Temple's bound with a proved gap for a 12-site piece of the triangular lattice in the Hubbard model

The sites, with one orbital each, lie on a triangular grid:

         1
           2
 3   4       5
   6   7       8   9
        10  11  12

The 15 nearest-neighbour bonds are 1–2, 3–4, 6–7, 8–9, 10–11–12, 2–5, 3–6, 4–6, 4–7, 5–8, 7–10, 8–11, 8–12 and 9–12. The Hamiltonian is H = −t Σ hᵢⱼ + Σ εᵢnᵢ + U Σ nᵢ↑nᵢ↓, where hᵢⱼ = Σσ (c†ᵢσ cⱼσ + h.c.) hops along a bond. Here t = 1 and U = 2, so energies are in units of t. The site energy εᵢ is −3 on site 3, and 0 elsewhere.

With five electrons and total spin 1/2, this finite lattice model has 8,580 multiplets, with energies E₀ ≤ E₁ ≤ …. We bound E₀ from both sides, using only products of the Hamiltonian with vectors.

Bounds are rounded outwards: lower ones (including Temple's ρ) down, and upper ones (the mean energies) up. Differences and percentages come from the printed numbers.

Temple's inequality says that a state with mean energy m and variance σ² gives E₀ ≥ m − σ²/(ρ − m), provided that m < ρ ≤ E₁. It follows from ⟨(H − E₀)(H − ρ)⟩ ≥ 0. A Ritz value for E₁ is an upper bound, so it can't serve as ρ. But the repulsion is positive, so no level Eⱼ falls as U grows, and at U = 0 all are known. The one-electron levels are −3.86645, −2.78538, −1.66806, −1.40893, −0.62081, −0.18550, 0.43972, 1 (twice), 1.34034, 1.69754 and 2.05752. Listing their occupations from the lowest up, the free doublets begin:

level | occupations | energy
E₀ | 221 | −14.97172
E₁ | 2201 | −14.71259
E₂ | 22001 | −13.92447
E₃ | 212 | −13.85440
E₄–E₅ | 2111 | −13.59527
E₆ | 220001 | −13.48916
E₇ | 2102 | −13.33614
E₈ | 2200001 | −12.86394

The free E₁ gives ρ = −14.713, but at U = 2 the best trial state has m = −13.598193, which is above it. So start from E₈ ≥ −12.864 and raise U in steps, with the start and the steps planned from the numerical low spectrum up to the final U. Eⱼ ≥ x means that at most j levels lie below x, so finding i of them in a window under x leaves at most j − i below the window, there and at all larger U. Residuals verify each value to 10⁻⁴ (0.2 s in all, without the planning).

U | known | eigenvalues found below that | conclusion
0.55 | E₈ ≥ −12.864 | −12.8970 | E₇ ≥ −12.898
0.8 | E₇ ≥ −12.898 | −12.9068, −12.9395, −13.0270 | E₄ ≥ −13.028
0.95 | E₄ ≥ −13.028 | −13.0454 | E₃ ≥ −13.046
1.1 | E₃ ≥ −13.046 | −13.0540 | E₂ ≥ −13.055
2 | E₂ ≥ −13.055 | −13.41093 | E₁ ≥ −13.412

So ρ = −13.412 is valid at U = 2, whereas such a chain from E₆ or E₇ is estimated to end near −13.70 or −13.64. The trial states are Lanczos vectors grown from the free ground doublet, which has Σ⟨nᵢ↑nᵢ↓⟩ = 0.00001 + 0.0004 + 0.6056 + 2×0.0268 + 0.0049 + 0.0182 + 0.1012 + 0.0223 + 0.0087 + 0.0429 + 0.0607 ≈ 0.9185, and so m ≈ −14.97172 + 2×0.9185. The tridiagonal matrix begins with −13.13, −7.09, −6.50, −1.91, −3.12 on its diagonal and 1.26, 3.35, 3.69, 5.92 beside it. Lehmann's bound is Temple's for the vector of the same Krylov space that makes it highest. Widths are shares of the 0.464 that m gains in all.

Lanczos steps | m ≥ E₀ | σ² | ρ − m | Temple | width | Lehmann | width
0 | −13.134 | 1.59 | −0.278 | no bound | – | no bound | –
1 | −13.388 | 0.433 | −0.024 | no bound | – | no bound | –
2 | −13.469 | 0.202 | 0.057 | −17.1 | 783% | −16.12 | 571%
3 | −13.491 | 0.0844 | 0.079 | −14.56 | 230% | −14.18 | 148%
4 | −13.5039 | 0.0562 | 0.0919 | −14.12 | 133% | −13.81 | 66%
6 | −13.521 | 0.0520 | 0.109 | −14.00 | 103% | −13.64 | 26%
8 | −13.542 | 0.0680 | 0.130 | −14.07 | 114% | −13.607 | 14%
10 | −13.571 | 0.0813 | 0.159 | −14.09 | 112% | −13.601 | 6.5%
12 | −13.5892 | 0.0362 | 0.1772 | −13.80 | 45% | −13.5990 | 2.1%
15 | −13.59760 | 0.00341 | 0.18560 | −13.616 | 4.0% | −13.59859 | 0.21%
20 | −13.598186 | 0.000035 | 0.186186 | −13.59838 | 0.042% | −13.598264 | 0.017%
25 | −13.598193 | 0.00000043 | 0.186193 | −13.598196 | 0.00065% | −13.598195 | 0.00043%

Taking E₀ ≈ −13.598193, after 12 steps the upper bound is off by 0.0090 and Temple's by 0.20. The inequality allows the admixed states to sit at ρ, 0.186 above E₀, while their typical excitation energy σ²/(m − E₀) is 0.0362/0.0090 ≈ 4.0. Temple's last bound is −13.598196, and Lehmann's best gives −13.598195 ≤ E₀ ≤ −13.598193. This doublet is nondegenerate, with the next at least 0.186193 higher.